A sum of squares for the Ising model in a tilted field on two triangles that share a side

Each site has a spin ½ with Pauli matrices X, Y, Z, and a string is a product of these. Enclose the lowest eigenvalue E₀ of
  (a) H = −2Z₁Z₂ − 2Z₁Z₃ − 2Z₂Z₃ − 2Z₂Z₄ − 2Z₃Z₄ − 4X₁ − 4X₂ − 4X₃ − 4X₄ − Z₁ − Z₂ − Z₃ − Z₄
  (b) H = Z₁Z₂ + Z₁Z₃ + Z₂Z₃ + Z₂Z₄ + Z₃Z₄ − 5X₁ − 5X₂ − 5X₃ − 5X₄ − Z₁ − Z₂ − Z₃ − Z₄

Bounds are rounded outwards (lower ones down, upper ones up). Unless stated otherwise, percentages come from the rounded numbers as printed.

(a) Giving each term its own lowest eigenvalue, E₀ ≥ −30. The aim is to write the energy as a constant plus squares A†A, whose means cannot be negative. H is unchanged by the site permutations (1 4) and (2 3). Average the ground state over the group that these generate, and write ≃ between operators that then have equal means. Then H ≃ −8Z₁Z₂ − 2Z₂Z₃ − 8X₁ − 8X₂ − 2Z₁ − 2Z₂. In A†A, two strings with real coefficients leave a cross term only if they commute, and a relative factor i reverses that. Take
  A₁ = 6 − Z₂Z₃ − 3Z₂Z₄ − 4X₂ − Z₂ + iY₄
    A₁†A₁ = 64 − 12Z₂Z₃ − 36Z₂Z₄ − 48X₂ − 12Z₂ + 6Z₃Z₄ + 2Z₃ + 6Z₄ − 6Z₂X₄ ≃ 64 − 12Z₂Z₃ − 30Z₁Z₂ − 48X₂ − 10Z₂ + 6Z₁ − 6X₁Z₂
  A₂ = 3 + 3Z₂ − 9Z₄ + 8iY₄ − iZ₃Y₄
    A₂†A₂ = 164 + 18Z₂ − 54Z₄ − 54Z₂Z₄ − 144X₄ + 18Z₃X₄ − 16Z₃ ≃ 164 + 2Z₂ − 54Z₁ − 54Z₁Z₂ − 144X₁ + 18X₁Z₂
Let W = 3A₁†A₁ + A₂†A₂, and compare it with the energy term by term:
operator | coefficient in W | in 18H
Z₁Z₂ | 3·(−30) − 54 = −144 | −144
Z₂Z₃ | 3·(−12) = −36 | −36
X₁ | −144 | −144
X₂ | 3·(−48) = −144 | −144
Z₁ | 3·6 − 54 = −36 | −36
Z₂ | 3·(−10) + 2 = −28 | −36
X₁Z₂ | 3·(−6) + 18 = 0 | 0
1 | 3·64 + 164 = 356 | 0
So 18H ≃ W − 356 − 8Z₂. As ⟨W⟩ ≥ 0 and no string's mean exceeds 1 in size, E₀ ≥ (−356 − 8)/18 = −182/9 ≥ −20.2223.

For an upper bound, take these blocks side by side (unnormalized, with Z = 1 on ↑):
  5|↑⟩ + 2|↓⟩ on site 1, with ⟨X₁⟩ = 20/29, ⟨Z₁⟩ = 21/29
  6|↑↑⟩ + 2|↑↓⟩ + 2|↓↑⟩ + |↓↓⟩ on sites 2 and 3, with ⟨X₂⟩ = ⟨X₃⟩ = 28/45, ⟨Z₂⟩ = ⟨Z₃⟩ = 7/9, ⟨Z₂Z₃⟩ = 29/45
  5|↑⟩ + 2|↓⟩ on site 4, with ⟨X₄⟩ = 20/29, ⟨Z₄⟩ = 21/29
A term's mean is the product of its parts' means in the blocks. This gives ⟨H⟩ = −2·(21/29)·(7/9) − 2·(21/29)·(7/9) − 2·(29/45) − 2·(7/9)·(21/29) − 2·(7/9)·(21/29) − 4·(20/29) − 4·(28/45) − 4·(28/45) − 4·(20/29) − 21/29 − 7/9 − 7/9 − 21/29 ≤ −19.2934.

Hence −20.2223 ≤ E₀ ≤ −19.2934, a gap of 4.8% of the trial energy's depth below the spectrum's mean (at 0). Numerically (uncertified) E₀ ≈ −19.5158, so the lower bound has 76% of the slack. Of the unrounded lower bound's slack in the ground state, in shares rounded to add up, the squares in turn hold 57%, 26%, and the leftover terms 17%.

(b) Term by term, E₀ ≥ −29. Average as before. Then H ≃ 4Z₁Z₂ + Z₂Z₃ − 10X₁ − 10X₂ − 2Z₁ − 2Z₂. Take
  A₁ = 11 + Z₂Z₃ − 11X₂ − 2Z₂
    A₁² = 247 + 22Z₂Z₃ − 242X₂ − 44Z₂ − 4Z₃ ≃ 247 + 22Z₂Z₃ − 242X₂ − 48Z₂
  A₂ = 1 + Z₂Z₃ + 5Z₃Z₄ − Z₃ − 5iZ₃Y₄
    A₂†A₂ = 53 + 2Z₂Z₃ + 10Z₃Z₄ − 2Z₃ + 10Z₂Z₄ − 2Z₂ − 10Z₄ − 50X₄ ≃ 53 + 2Z₂Z₃ + 20Z₁Z₂ − 4Z₂ − 10Z₁ − 50X₁
Let W = A₁² + 8A₂†A₂:
operator | in W | in 40H
Z₁Z₂ | 8·20 = 160 | 160
Z₂Z₃ | 22 + 8·2 = 38 | 40
X₁ | 8·(−50) = −400 | −400
X₂ | −242 | −400
Z₁ | 8·(−10) = −80 | −80
Z₂ | −48 + 8·(−4) = −80 | −80
1 | 247 + 8·53 = 671 | 0
So 40H ≃ W − 671 + 2Z₂Z₃ − 158X₂. Thus E₀ ≥ (−671 − 2 − 158)/40 = −20.775.

For an upper bound, take these blocks side by side:
  4|↑↑⟩ + 4|↑↓⟩ + 4|↓↑⟩ + 3|↓↓⟩ on sites 1 and 2, with ⟨X₁⟩ = ⟨X₂⟩ = 56/57, ⟨Z₁⟩ = ⟨Z₂⟩ = 7/57, ⟨Z₁Z₂⟩ = −7/57
  4|↑↑⟩ + 4|↑↓⟩ + 4|↓↑⟩ + 3|↓↓⟩ on sites 3 and 4, with ⟨X₃⟩ = ⟨X₄⟩ = 56/57, ⟨Z₃⟩ = ⟨Z₄⟩ = 7/57, ⟨Z₃Z₄⟩ = −7/57
This gives ⟨H⟩ = −7/57 + (7/57)·(7/57) + (7/57)·(7/57) + (7/57)·(7/57) − 7/57 − 5·(56/57) − 5·(56/57) − 5·(56/57) − 5·(56/57) − 7/57 − 7/57 − 7/57 − 7/57 = −7343/361 ≤ −20.3407.

Hence −20.775 ≤ E₀ ≤ −20.3407, a gap of 2.1% of the trial energy's depth below the spectrum's mean (at 0). Numerically E₀ ≈ −20.4828, so the lower bound has 67% of the slack. The squares hold 22%, 38%, and the leftover terms 40%.